Thermal correlation of the spin-½ XYZ model on the alternating chain at T = 12

The infinite alternating chain has sites A and B in each cell (x). With a bare letter meaning cell 0, the bonds of type 1 are the translates of A–B; those of type 2 are the translates of A–B(−1). Each site has Pauli matrices X, Y, Z, and H is the sum of −XᵢXⱼ − 2 YᵢYⱼ − 3 ZᵢZⱼ over bonds of type 1 and (1/2) XᵢXⱼ + YᵢYⱼ + (3/2) ZᵢZⱼ over bonds of type 2. Bound ⟨Z₁Z₂⟩, where spin 1 is on A and spin 2 is on B, in any equilibrium state at temperature T = 12 that has all of H's symmetries.

Bounds are rounded outwards (lower ones down, upper ones up), unless marked "about". Gaps come from the printed numbers.

In equilibrium no local operator a can lower the free energy, which gives the energy–entropy balance ⟨a†[H,a]⟩/T ≥ ⟨a†a⟩ ln(⟨a†a⟩/⟨aa†⟩). The right side is convex, and so at least its tangent (1 + t)⟨a†a⟩ − c⟨aa†⟩ whenever c ≥ eᵗ.

Number the nearby sites 3 = B(−1), 4 = A(1). Then [H, X₁] = 4iZ₁Y₂ − 6iY₁Z₂ − 2iZ₁Y₃ + 3iY₁Z₃ and [H, Z₁] = 2iY₁X₂ − 4iX₁Y₂ − iY₁X₃ + 2iX₁Y₃, and so on. Symmetry, with complex conjugation, reduces the averages needed below to m₁ = ⟨Z₁Z₂⟩, m₂ = ⟨X₁X₂⟩, m₃ = ⟨Y₁Y₂⟩, m₄ = ⟨Y₁Y₃⟩, m₅ = ⟨Z₁Z₃⟩, m₆ = ⟨Y₂Y₃⟩, m₇ = ⟨Z₂Z₃⟩, m₈ = ⟨X₁X₃⟩ and m₉ = ⟨X₂X₃⟩. Each inequality is scaled to whole numbers.

For a lower bound:
a = −iY₂ − X₁Z₂ − iY₁ − Z₁X₂ has ⟨a†a⟩ = 4 − 4m₁ + 4m₂ + 4m₃, ⟨aa†⟩ = 4 + 4m₁ − 4m₂ + 4m₃ and ⟨a†[H,a]⟩ = −16 + 16m₁ − 16m₂ − 16m₃ − 8m₄ − 12m₅ − 8m₆ + 12m₇ − 4m₈ − 4m₉, and with t = 1/8, c = 17/15 gives −39 + 311m₁ − 311m₂ − 39m₃ − 20m₄ − 30m₅ − 20m₆ + 30m₇ − 10m₈ − 10m₉ ≥ 0.
a = −iY₂ + X₁Z₂ + iY₁ − Z₁X₂ has ⟨a†a⟩ = 4 − 4m₁ − 4m₂ − 4m₃, ⟨aa†⟩ = 4 + 4m₁ + 4m₂ − 4m₃ and ⟨a†[H,a]⟩ = −32 + 32m₁ + 32m₂ + 32m₃ − 8m₄ − 12m₅ + 8m₆ + 12m₇ − 4m₈ + 4m₉, and with t = −1/8, c = 23/26 gives −205 + 757m₁ + 757m₂ + 205m₃ − 52m₄ − 78m₅ + 52m₆ + 78m₇ − 26m₈ + 26m₉ ≥ 0.
a = X₂ + X₁ + iY₁Z₂ + iZ₁Y₂ has ⟨a†a⟩ = 4 − 4m₁ + 4m₂ + 4m₃, ⟨aa†⟩ = 4 + 4m₁ + 4m₂ − 4m₃ and ⟨a†[H,a]⟩ = −8 + 8m₁ − 8m₂ − 8m₃ − 8m₄ − 12m₅ − 8m₆ + 12m₇ − 4m₈ − 4m₉, and with t = 1/4, c = 9/7 gives −11 + 227m₁ − 11m₂ − 227m₃ − 14m₄ − 21m₅ − 14m₆ + 21m₇ − 7m₈ − 7m₉ ≥ 0.
The positive operator (1 − Z₂Z₃)(1 + Z₁Z₃) gives 1 − m₁ + m₅ − m₇ ≥ 0.
Added with weights 17, 7, 3, 1098, these make −1033 + 10169m₁ − 21m₂ + 91m₃ − 746m₄ − 21m₅ − 18m₆ + 21m₇ − 373m₈ − 9m₉ ≥ 0. As no m exceeds 1 in size, m₁ ≥ −267/10169, about −0.026.

For an upper bound:
a = X₂ + X₁ − iY₁Z₂ − iZ₁Y₂ has ⟨a†a⟩ = 4 + 4m₁ + 4m₂ − 4m₃, ⟨aa†⟩ = 4 − 4m₁ + 4m₂ + 4m₃ and ⟨a†[H,a]⟩ = 8 + 8m₁ + 8m₂ − 8m₃ − 8m₄ − 12m₅ + 8m₆ − 12m₇ − 4m₈ − 4m₉, and with t = 1/2, c = 5/3 gives 4 − 36m₁ + 4m₂ + 36m₃ − 2m₄ − 3m₅ + 2m₆ − 3m₇ − m₈ − m₉ ≥ 0.
a = −iY₂ + X₁Z₂ − iY₁ + Z₁X₂ has ⟨a†a⟩ = 4 + 4m₁ − 4m₂ + 4m₃, ⟨aa†⟩ = 4 − 4m₁ + 4m₂ + 4m₃ and ⟨a†[H,a]⟩ = 16 + 16m₁ − 16m₂ + 16m₃ − 8m₄ − 12m₅ − 8m₆ − 12m₇ − 4m₈ + 4m₉, and with t = 1, c = 11/4 gives 13 − 53m₁ + 53m₂ + 13m₃ − 2m₄ − 3m₅ − 2m₆ − 3m₇ − m₈ + m₉ ≥ 0.
a = X₂ − X₁ + iY₁Z₂ − iZ₁Y₂ has ⟨a†a⟩ = 4 + 4m₁ − 4m₂ + 4m₃, ⟨aa†⟩ = 4 − 4m₁ − 4m₂ − 4m₃ and ⟨a†[H,a]⟩ = 40 + 40m₁ − 40m₂ + 40m₃ − 8m₄ − 12m₅ − 8m₆ − 12m₇ − 4m₈ + 4m₉, and with t = 3/2, c = 9/2 gives 34 − 74m₁ − 34m₂ − 74m₃ − 2m₄ − 3m₅ − 2m₆ − 3m₇ − m₈ + m₉ ≥ 0.
The positive operator (1 + Z₂Z₃)(1 + Z₁Z₃) gives 1 + m₁ + m₅ + m₇ ≥ 0.
Added with weights 11, 3, 6, 59, these make 346 − 940m₁ − m₂ − 9m₃ − 40m₄ − m₅ + 4m₆ − m₇ − 20m₈ − 2m₉ ≥ 0. As no m exceeds 1 in size, m₁ ≤ 106/235, about 0.451.

Imposing this for every a on k connected sites, at 12 equally spaced t up to ±0.6875, with stationarity and positive density matrices on k + 1 sites, is a semidefinite program. Gaps are relative to a 14-site cluster's uncertified 0.23.
k | shapes of k sites | unknown averages | m₁ ≥ | m₁ ≤ | gap | time
1 | 1 | 6 | −1.000 | 1.000 | 870% | 0.1 s
2 | 2 | 9 | 0.169 | 0.290 | 53% | 0.3 s
3 | 1 | 45 | 0.198 | 0.261 | 27% | 0.8 s
4 | 2 | 111 | 0.216 | 0.246 | 13% | 34 s

At k = 3, the range is [−1.000, 1.000] without the balance inequalities, [0.197, 0.401] with only the negative t, [0.167, 0.261] with only the positive t, and [0.197, 0.262] with four t up to ±0.5625. Leaving out stationarity gives [0.197, 0.262]. At other temperatures, with the t spaced to suit, it is [0.059, 0.064] at T = 48, [0.113, 0.128] at T = 24, [0.291, 0.505] at T = 6 and [0.332, 0.801] at T = 3.